Lower bounds from spin-reflection positivity for a C₁₂H₁₂ hydrocarbon with one hexagon in the Hubbard model

The molecule is C₁₂H₁₂, with the SMILES C=CC(C=C)=C1C=CC(=C)C=C1. Its 12 carbons, numbered in that order, have one π orbital each, and the 12 bonds are 1–2–3–4–5, 6–7–8–9–10, 11–12, 3–6, 6–12 and 9–11. The Hamiltonian is H = −t Σ hᵢⱼ + U Σ nᵢ↑nᵢ↓, where hᵢⱼ = Σσ (c†ᵢσ cⱼσ + h.c.) hops along a bond. Here t = 1 and U = 8, so energies are in units of t.

E(M) is the lowest energy of this finite lattice model with 12 π electrons and Sᶻ = M, that is, with total spin at least M. We certify these energies and the spin gap.

Bounds are rounded outwards (lower ones down, upper ones up), unless marked ≈. Differences and percentages come from the printed numbers, and errors marked < are rounded up.

Atoms 1, 3, 5, 7, 9 and 12 form one sublattice, against six in the other, and we start from half the difference, M = 0. Exchange particles and holes for the down spins, with a sign on one sublattice. A state becomes a 924×924 matrix W, indexed by the occupations a of six up electrons and b of six down holes. H acts as L(W) = TW + WT + D∘W, where T is the spinless hopping, ∘ multiplies entries, and D(a, b) = 48 − 8a·b. The cross term is minus a Gram matrix.

Replacing a Hermitian W by |W| can't raise that term and changes no other, so some lowest state has W₀ ⪰ 0 (Lieb). If W ≻ 0 and L(W) ⪰ eW, then E(0) tr(W₀W) = tr(W₀L(W)) ≥ e tr(W₀W). This matrix form of Barta's bound needs only 924×924 factorizations for 853,776 amplitudes. The Hückel levels are ±2.267, ±1.844, ±1.191, ±1 (twice) and ±0.201. W = 1 has L(W) = 2T, so the lowest six give e ≈ 2×(−7.503) = −15.006. The best determinant found gives −2.94252 and a converged Lanczos vector −3.91759. Errors below are measured from the latter, as shares of the correlation energy between the two, 0.97507.

The matrix exp(−βT) is a projected spin-density-wave state, and multiplying its entries by exp(−gD), a Gutzwiller factor, keeps it positive. With tr W² = 1 and δ = 10⁻⁷ added to the diagonal, the largest e and the Rayleigh quotient bracket E(0) (a dash is below −100):

β | g = 0 | g = 0.05 | g = 0.1 | g = 0.2 | g = 0.3
0.1 | [−9.8, −2.0] | [−11.4, −1.5] | [−12.5, −1.0] | [−13.9, −0.5] | [−15, −0.2]
0.2 | [−5.9, −3.05] | [−8.3, −2.5] | [−10.2, −1.9] | [−12.7, −0.9] | [−14.0, −0.4]
0.3 | [−15, −3.11] | [−5.9, −3.11] | [−8.3, −2.5] | [−11.6, −1.3] | [−13.4, −0.6]
0.5 | [−57, −1.6] | [−12.7, −3.22] | [−5.4, −3.30] | [−9.8, −2.0] | [−12.4, −1.0]
1 | [–, 3.4] | [−41, −1.1] | [−11.6, −3.24] | [−7.4, −3.05] | [−10.7, −1.7]
2 | [–, 7.3] | [−66, 1.6] | [−24, −1.8] | [−11.3, −3.28] | [−10.5, −2.0]

The best lower bound here, at β = 0.5 and g = 0.1, errs by 152%, and the best upper bound, at the same point, by 63%. Lanczos vectors grown from W = 1 needn't be positive, so δ is tuned for their lower bounds.

steps | least eigenvalue of W | δ | E(0) ≥ | error | E(0) ≤ | error
4 | −0.004 | 0.03 | −6.27 | 241% | −3.237 | 70%
8 | −0.01 | 0.03 | −7.12 | 328% | −3.694 | 23%
12 | −0.005 | 0.03 | −8.75 | 496% | −3.835 | 8.5%
16 | −0.006 | 0.1 | −10.49 | 674% | −3.895 | 2.3%
24 | −0.002 | 0.03 | −10.25 | 649% | −3.9164 | 0.12%
32 | −2×10⁻⁴ | 3×10⁻⁴ | −5.42 | 154% | −3.91753 | 0.0062%
48 | 8×10⁻⁷ | 10⁻⁵ | −4.08 | 17% | −3.91759 | <0.002%

After 140 Lanczos steps, W's eigenvalues begin 0.376, 0.347, 0.203, 0.201 and 0.200. With δ = 10⁻¹⁰ it proves −3.91761 ≤ E(0) ≤ −3.91759, in 18 s. Other sectors go the same way.

M | size of W | free electrons | E(M) ≥ | E(M) ≤ | E(M) − E(M − 1)
0 | 924 | −15.006 | −3.9177 | −3.9175 | –
1 | 792 | −14.604 | −3.8068 | −3.8067 | [0.1107, 0.1110]
2 | 495 | −12.604 | −3.3956 | −3.3955 | [0.4111, 0.4113]
3 | 220 | −10.604 | −2.8773 | −2.8772 | [0.5182, 0.5184]
4 | 66 | −8.222 | −2.1544 | −2.1543 | [0.7228, 0.7230]
5 | 12 | −4.534 | −1.1475 | −1.1474 | [1.0068, 1.0070]
6 | 1 | 0.000 | 0.0000 | 0.0000 | [1.1474, 1.1475]

So the ground state is a singlet, and the lowest state of higher spin is 0.1107 to 0.1110 above it, against 0.402 for free electrons.